Closed-form bounds for a benzenoid C₃₃H₁₉ radical of eight rings in the Hubbard model

The molecule is C₃₃H₁₉, with the SMILES [CH]1c2ccccc2-c2cccc3c2c1cc1c2ccccc2c2c4ccccc4ccc2c31. Its 33 carbons, numbered in that order, have one π orbital each, and the 40 bonds are 1–2–…–33, 1–14, 2–7, 8–13, 12–33, 16–33, 17–22, 23–32 and 24–29. The Hamiltonian is H = −t Σ hᵢⱼ + U Σ nᵢ↑nᵢ↓, where hᵢⱼ = Σσ (c†ᵢσ cⱼσ + h.c.) hops along a bond. Here t = 1 and U = 4, so energies are in units of t.

We bracket E₀, the lowest energy of this finite lattice model with 33 π electrons, from the bond graph and its spectrum. Working figures are rounded, while bounds come from interval arithmetic.

Bounds are rounded outwards (lower ones down, upper ones up), and working figures to the nearest. Gaps and percentages come from the printed bounds.

The graph is bipartite, with the 17 atoms 1, 3, 5, 7, 9, 11, 13, 15, 17, 19, 21, 23, 25, 27, 29, 31 and 33 on one sublattice and 16 on the other, so by Lieb's theorem the ground state has spin 1/2. Its adjacency matrix A has one zero eigenvalue, and the others are ±x, where y = x² solves y¹⁶ − 40y¹⁵ + 719y¹⁴ − … + 8356 = 0. So x = 2.639951, 2.444724, 2.184846, 2.048895, 1.775676, 1.748229, 1.503674, 1.414214, 1.309302, 1.179363, 1.134933, 1, 0.908172, 0.784428, 0.674104 and 0.569504. Dropping the repulsion gives E₀ ≥ −2Σx ≥ −46.641.

Langer and Mattis's bound splits H − 33 by spin, into two copies of Tσ + Σsᵢ(nᵢσ − ½), where Tσ is one spin's hopping and sᵢ = 2nᵢ,−σ − 1 = ±1 is conserved. With s the diagonal matrix of those signs, each is at least −½tr√(A² + 1 − (As + sA)). Changing sign on one sublattice reverses only the last term, so by concavity it can be dropped:
E₀ ≥ 33 − tr√(A² + 1) ≈ 33 − 2(2.8230 + 2.6413 + 2.4028 + 2.2799 + 2.0379 + 2.0140 + 1.8058 + 1.7321 + 1.6475 + 1.5463 + 1.5126 + 1.4142 + 1.3508 + 1.2710 + 1.2060 + 1.1508) − 1 = −25.6720, and the certified bound is E₀ ≥ −25.673.

Counting closed walks avoids the eigenvalues. From tr A² = 80, Jensen's inequality gives E₀ ≥ 33 − 33√(80/33 + 1) ≥ −28.066. The graph has 40 bonds, 61 two-bond paths, 96 three-bond paths, 14 three-armed stars and eight 6-cycles, so tr A⁴ = 2×40 + 4×61 = 324 and tr A⁶ = 2×40 + 12×61 + 6×96 + 12×14 + 12×8 = 1652. The Gauss rule with these moments of y = x² has nodes at the roots of 1073y² − 7149y + 6796, 1.14865 and 5.51398, with weights 23.35708 and 9.64292. It can only overestimate √(y + 1), whose fourth derivative is negative, so E₀ ≥ −25.849, which recovers 93% of the 2.393 that Jensen lost.

For upper bounds, let the two spins fill the negative levels of −A with opposite staggered potentials ±Δ. At Δ = 1.5, with ω = √(x² + Δ²), each eigenvalue ±x contributes −x²/ω to the hopping energy and Δ/ω to the total staggered moment.

x | eigenvalues | ω | x²/ω | Δ/ω
2.639951 | 2 | 3.03634 | 2.29531 | 0.49402
2.444724 | 2 | 2.86822 | 2.08376 | 0.52297
2.184846 | 2 | 2.65020 | 1.80120 | 0.56600
2.048895 | 2 | 2.53929 | 1.65321 | 0.59072
1.775676 | 2 | 2.32444 | 1.35647 | 0.64532
1.748229 | 2 | 2.30354 | 1.32679 | 0.65117
1.503674 | 2 | 2.12392 | 1.06456 | 0.70624
1.414214 | 2 | 2.06155 | 0.97014 | 0.72761
1.309302 | 2 | 1.99105 | 0.86099 | 0.75337
1.179363 | 2 | 1.90811 | 0.72894 | 0.78612
1.134933 | 2 | 1.88098 | 0.68479 | 0.79746
1.000000 | 2 | 1.80278 | 0.55470 | 0.83205
0.908172 | 2 | 1.75350 | 0.47036 | 0.85543
0.784428 | 2 | 1.69273 | 0.36351 | 0.88614
0.674104 | 2 | 1.64451 | 0.27632 | 0.91213
0.569504 | 2 | 1.60447 | 0.20214 | 0.93489
0.000000 | 1 | 1.50000 | 0.00000 | 1.00000

The hopping energy is −33.38638, and the moment per atom is m = 0.737069. Each atom's double occupancy is (1 − mᵢ²)/4, and uneven moments only lower the total, so this spin-density wave's repulsion is at most 33(1 − m²) ≈ 15.07207, and E₀ ≤ −18.314. A self-consistent unrestricted determinant reaches −18.365, with |n↑ − n↓| = 0.78 (1), 0.77 (3, 9, 11, 15, 28, 30), 0.76 (4, 5, 6, 10, 18, 19, 20, 21, 25, 26, 27, 31), 0.68 (7, 8, 16, 17, 23, 33) and 0.67 (2, 12, 13, 14, 22, 24, 29, 32) on the atoms in brackets.

A product of singlets puts the six-electron ground state on the hexagons {2, 3, 4, 5, 6, 7}, {8, 9, 10, 11, 12, 13}, {16, 17, 22, 23, 32, 33} and {24, 25, 26, 27, 28, 29} (at most −3.6687 each) and the two-electron one on 14–15, 18–19, 20–21 and 30–31 (2 − √8 = −0.8284 each), and leaves one electron on atom 1. The other 12 bonds average to zero, so E₀ ≤ −17.988.

With the unrestricted determinant, −25.673 ≤ E₀ ≤ −18.365, a gap of 40% of that state's binding energy from separate atoms. Redoing the closed-form constructions at other U gives:

U | E₀ ≥ | ≤ spin-density wave | ≤ product of singlets | gap to the best of these
0.5 | −42.848 | −42.518 | −36.163 | 0.78%
1 | −39.460 | −38.397 | −32.650 | 2.8%
2 | −33.771 | −30.210 | −26.581 | 12%
8 | −16.723 | −9.759 | −10.080 | 66%
16 | −9.451 | −4.968 | −5.226 | 81%